Where Temple's bound loses for ¹Σ⁺, ³Σ⁺ and ³Π in LiHeH₂⁵⁺ (line with spacings R, 3R/2 and R, R = 1.25 bohr)

Two electrons move in the continuum around fixed nuclei: H(1), Li, He and H(2) lie on a line in that order, with spacings R, 3R/2 and R, where R = 1.25. In atomic units Ĥ = h₁ + h₂ + 1/r₁₂, with h = −∇²/2 − 1/r_H(1) − 3/r_Li − 2/r_He − 1/r_H(2). Energies omit the nuclear repulsion, 2/1.25 + 3/1.25 + 6/1.875 + 2/3.125 + 3/3.125 + 1/4.375 ≈ 9.029. The point group is C∞v, of whose rotations about the z axis only multiples of 45° are used to sort the states. In each of the sectors ¹Σ⁺ (totally symmetric), ³Σ⁺ and ³Π (transforming like x), the levels are E₀ ≤ E₁ ≤ …, with each multiplet counted once. How is a trial function's residual spread over kinetic energy, and what does weighting it gain?

Bounds are rounded outwards (lower ones and ρ down, upper ones up), and gaps and percentages come from the printed numbers. Gaps, w and w·m are rounded up, and shares of ‖r‖² down.

Certified lower bounds on the levels of h include −6.695 (1σ), −4.698 (2σ), −3.273 (3σ), −2.999 (1π), −2.879 (4σ), −2.339 (2π) and −1.726 (3π). Their sums bound the levels of Ĥ, as the repulsion is positive. Bazley's projection, 1/r₁₂ ≥ (Q r₁₂ Q)⁻¹ with Q spanned by the pairs of 37 orbitals, restores part of it:

sector | some low configurations without repulsion | Bazley's E₀ ≥ | Bazley's E₁ ≥
¹Σ⁺ | (1σ)² −13.390, 1σ 2σ −11.393, 1σ 3σ −9.968 | −11.824 | −10.816
³Σ⁺ | 1σ 2σ −11.393, 1σ 3σ −9.968, 1σ 4σ −9.574 | −10.860 | −9.270
³Π | 1σ 1π −9.694, 1σ 2π −9.034, 1σ 3π −8.421 | −9.021 | −8.530

For a normalized ψ of K symmetrized correlated Gaussians, λ = ⟨Ĥ⟩ is an upper bound and r = (Ĥ − λ)ψ is the residual. If λ < ρ ≤ E₁, then (Ĥ − E₀)(Ĥ − ρ) ≥ 0, which gives Temple's E₀ ≥ λ − ‖r‖²/(ρ − λ). Even with half its kinetic energy, h is certified to stay above −13. So with T the electrons' kinetic energy and any s > 0, Ĥ + c ≥ (T + s)/2 for c = 26 + s/2. Dividing the product by Ĥ + c discounts the residual's short wavelengths, and gives the weighted bound E₀ ≥ λ − μ(ρ + c)/(ρ − λ) for a certified μ ≥ 2⟨r|(T + s)⁻¹|r⟩. Both norms are rounded up far enough to cover the rounding of λ.

Both norms come from m(t) = ⟨r|exp(−tT)|r⟩, in which kinetic energies above about 1/t are damped: ‖r‖² = m(0), and μ must be at least 2∫exp(−st)m(t)dt over t > 0. That integrand is convex, so trapezoids overestimate it, and any μ ≥ Σ w·m will do. The weight w is exp(−st) times the lengths of the intervals beside t, with 2/s for the unbounded one. Each sector's first table has m for several bases, and that sum for the largest, all rounded up. Its second compares some smaller bases' gaps with their error, estimated by the height δ of their λ above the best one.

¹Σ⁺ has ρ = −10.816, s = 5 and c = 28.5:

t | m, K = 16 | m, K = 64 | m, K = 256 | w | w·m
0 | 9.19 | 1.84 | 0.338 | 1.00×10⁻⁶ | 3.38×10⁻⁷
1×10⁻⁶ | not computed | not computed | 0.0199 | 5.00×10⁻⁶ | 9.95×10⁻⁸
5×10⁻⁶ | not computed | not computed | 0.00643 | 1.90×10⁻⁵ | 1.23×10⁻⁷
2×10⁻⁵ | not computed | 0.214 | 0.00223 | 9.50×10⁻⁵ | 2.12×10⁻⁷
0.0001 | 2.56 | 0.0878 | 0.000695 | 0.000480 | 3.34×10⁻⁷
0.0005 | 0.947 | 0.0283 | 0.000212 | 0.00190 | 4.03×10⁻⁷
0.002 | 0.400 | 0.00873 | 6.93×10⁻⁵ | 0.00941 | 6.53×10⁻⁷
0.01 | 0.110 | 0.00210 | 1.71×10⁻⁵ | 0.0457 | 7.82×10⁻⁷
0.05 | 0.0231 | 0.000386 | 2.86×10⁻⁶ | 0.148 | 4.24×10⁻⁷
0.2 | 0.00392 | 5.26×10⁻⁵ | 3.51×10⁻⁷ | 0.203 | 7.13×10⁻⁸

The sum is at most 3.44×10⁻⁶. With μ = 3.44×10⁻⁶ and λ = −11.6897100 the gap is 3.44×10⁻⁶·17.684/0.8737100 ≤ 0.0000697, against Temple's 0.338/0.8737100 ≤ 0.387. So E₀ ∈ [−11.6897797, −11.6897100].

K | λ | δ | ‖r‖² | μ | Temple gap/δ | weighted gap/δ
2 | −11.456 | 0.234 | 36.1 | 0.411 | 241 | 49
4 | −11.600 | 0.0897 | 23.1 | 0.128 | 328 | 32
8 | −11.655 | 0.0347 | 18.6 | 0.0622 | 639 | 38
32 | −11.6883 | 0.00141 | 5.53 | 0.00318 | 4496 | 46
64 | −11.68955 | 0.000160 | 1.84 | 0.000400 | 13165 | 51

³Σ⁺ has ρ = −9.27, s = 5 and c = 28.5:

t | m, K = 16 | m, K = 64 | m, K = 256 | w | w·m
0 | 9.37 | 1.86 | 0.315 | 1.00×10⁻⁶ | 3.15×10⁻⁷
1×10⁻⁶ | not computed | not computed | 0.0264 | 5.00×10⁻⁶ | 1.32×10⁻⁷
5×10⁻⁶ | not computed | not computed | 0.00771 | 1.90×10⁻⁵ | 1.47×10⁻⁷
2×10⁻⁵ | not computed | 0.249 | 0.00281 | 9.50×10⁻⁵ | 2.67×10⁻⁷
0.0001 | 3.72 | 0.0854 | 0.00101 | 0.000480 | 4.85×10⁻⁷
0.0005 | 1.27 | 0.0302 | 0.000345 | 0.00190 | 6.56×10⁻⁷
0.002 | 0.443 | 0.0110 | 0.000121 | 0.00941 | 1.14×10⁻⁶
0.01 | 0.129 | 0.00297 | 3.04×10⁻⁵ | 0.0457 | 1.39×10⁻⁶
0.05 | 0.0248 | 0.000545 | 4.24×10⁻⁶ | 0.148 | 6.28×10⁻⁷
0.2 | 0.00445 | 6.84×10⁻⁵ | 4.44×10⁻⁷ | 0.203 | 9.02×10⁻⁸

The sum is at most 5.26×10⁻⁶. With μ = 5.26×10⁻⁶ and λ = −10.8513288 the gap is 5.26×10⁻⁶·19.23/1.5813288 ≤ 0.0000640, against Temple's 0.315/1.5813288 ≤ 0.200. So E₀ ∈ [−10.8513928, −10.8513288].

K | λ | δ | ‖r‖² | μ | Temple gap/δ | weighted gap/δ
4 | −10.728 | 0.123 | 21.3 | 0.199 | 119 | 21
8 | −10.814 | 0.0373 | 14.5 | 0.0662 | 252 | 22
16 | −10.841 | 0.0103 | 9.37 | 0.0198 | 579 | 24
32 | −10.8494 | 0.00193 | 4.16 | 0.00415 | 1365 | 26
64 | −10.85112 | 0.000209 | 1.86 | 0.000494 | 5629 | 29

³Π has ρ = −8.53, s = 5 and c = 28.5 (its Gaussians also reach ³Φ, which Bazley's bound puts above −7.835):

t | m, K = 16 | m, K = 64 | m, K = 256 | w | w·m
0 | 6.08 | 1.92 | 0.518 | 5.00×10⁻⁶ | 2.59×10⁻⁶
5×10⁻⁶ | not computed | not computed | 0.0208 | 2.00×10⁻⁵ | 4.16×10⁻⁷
2×10⁻⁵ | not computed | 0.310 | 0.00808 | 9.50×10⁻⁵ | 7.68×10⁻⁷
0.0001 | 1.77 | 0.0922 | 0.00304 | 0.000480 | 1.46×10⁻⁶
0.0005 | 0.587 | 0.0295 | 0.00138 | 0.00190 | 2.63×10⁻⁶
0.002 | 0.257 | 0.0123 | 0.000667 | 0.00941 | 6.28×10⁻⁶
0.01 | 0.0868 | 0.00383 | 0.000221 | 0.0457 | 1.01×10⁻⁵
0.05 | 0.0264 | 0.000792 | 4.61×10⁻⁵ | 0.148 | 6.83×10⁻⁶
0.2 | 0.00498 | 0.000116 | 6.25×10⁻⁶ | 0.203 | 1.27×10⁻⁶

The sum is at most 3.24×10⁻⁵. With μ = 3.25×10⁻⁵ and λ = −9.00560 the gap is 3.25×10⁻⁵·19.97/0.47560 ≤ 0.00137, against Temple's 0.518/0.47560 ≤ 1.09. So E₀ ∈ [−9.00697, −9.00560].

K | λ | δ | ‖r‖² | μ | Temple gap/δ | weighted gap/δ
2 | −8.766 | 0.240 | 22.7 | 0.332 | 401 | 117
4 | −8.902 | 0.104 | 16.5 | 0.115 | 426 | 59
8 | −8.970 | 0.0356 | 10.3 | 0.0505 | 658 | 64

At most 2.72 m(t) of ‖r‖² can lie at kinetic energies T < 1/t, so the rest lies higher. That share is shown for the largest basis, using a lower bound on its ‖r‖². The table also gives the factors by which the error and the two norms fall as K grows, and the enclosure's width relative to the ionization energy (the ion's ground energy, from a separate trial function, less this level's upper bound: −6.693 + 11.689 = 4.996 for ¹Σ⁺, −6.693 + 10.851 = 4.158 for ³Σ⁺, −6.693 + 9.005 = 2.312 for ³Π).

sector | share of ‖r‖² | K | δ falls by | μ by | ‖r‖² by | width | seconds for the largest basis
¹Σ⁺ | 1 − 2.72·0.0199/0.337 ≥ 83% at T > 1000000 | 8 → 64 | 217 | 156 | 10 | 0.0014% | 56
³Σ⁺ | 1 − 2.72·0.0264/0.314 ≥ 77% at T > 1000000 | 16 → 64 | 49 | 40 | 5.0 | 0.0015% | 39
³Π | 1 − 2.72·0.0208/0.516 ≥ 89% at T > 200000 | 2 → 8 | 6.7 | 6.6 | 2.2 | 0.059% | 72